Testing whether energies add for a quartic-plus-sextic potential on the line

A particle on the line has H = −d²/dx² + V with V = 4x⁶ + 9x⁴ (ħ²/2m = 1). E₀ is its lowest energy. The ground state has no node, so work among even states. By symmetry all formulas are written for x > 0. Let e₁ and e₂ be the corresponding energies with V replaced by V₁ = 4x⁶ and by V₂ = 9x⁴. Prove or refute the claim E₀ ≥ e₁ + e₂.

Bounds are rounded outwards (lower ones down, upper ones up). Percentages and bounds on e₁ + e₂ come from the rounded numbers as printed.

Adding the two Hamiltonians counts the kinetic energy twice, so the claim is not automatic. For real W(x), integrating ‖ψ′ + Wψ‖² by parts gives H = A†A + U, with A = d/dx + W and U = V + W′ − W² (W(0) = 0 leaves no boundary term). As A†A ≥ 0, H ≥ inf U, and a number lies under U if the difference can be written with no negative term.

For V₁. With W = bx³ + ax, U = (4 − b²)x⁶ − 2abx⁴ + (3b − a²)x² + a, and inf U is largest near a = 1.52 and b = 1.15. For W = x³ + 3x/2,
  W′ = 3x² + 3/2 and W² = x⁶ + 3x⁴ + 9x²/4
  U = 3x⁶ − 3x⁴ + 3x²/4 + 3/2
  U − 3/2 = 3x⁶ − 3x⁴ + 3x²/4 = 3x²(x² − 1/2)² ≥ 0
so e₁ ≥ 3/2 = 1.5.

For V₂. With W = bx² + ax, U = (9 − b²)x⁴ − 2abx³ − a²x² + 2bx + a, and inf U is largest near a = 1.97 and b = 1.06. For W = x² + 2x,
  W′ = 2x + 2 and W² = x⁴ + 4x³ + 4x²
  U = 8x⁴ − 4x³ − 4x² + 2x + 2
  U − 15/8 = 8x⁴ − 4x³ − 4x² + 2x + 1/8 = (x − 5/8)²(8x² + 6x + 8/25) + 11x²/200 + 9x/160 ≥ 0
so e₂ ≥ 15/8 > 1.87.

For V. The state ψ = e^(−ax²/2) has ⟨xⁿ⁺²⟩/⟨xⁿ⟩ = (n + 1)/(2a), and kinetic energy a/2. So ⟨H⟩ = a/2 + 15/(2a³) + 27/(4a²), which has a minimum near a = 3.42, and a = 3 gives E₀ ≤ 3/2 + 5/18 + 3/4 = 91/36 < 2.53.

So E₀ ≤ 2.53 < 3.37 ≤ e₁ + e₂, and the claim is false. Numerically (uncertified) e₁ ≈ 1.619, e₂ ≈ 2.206 and E₀ ≈ 2.399, so the sum is off by 59% of the zero-point energy.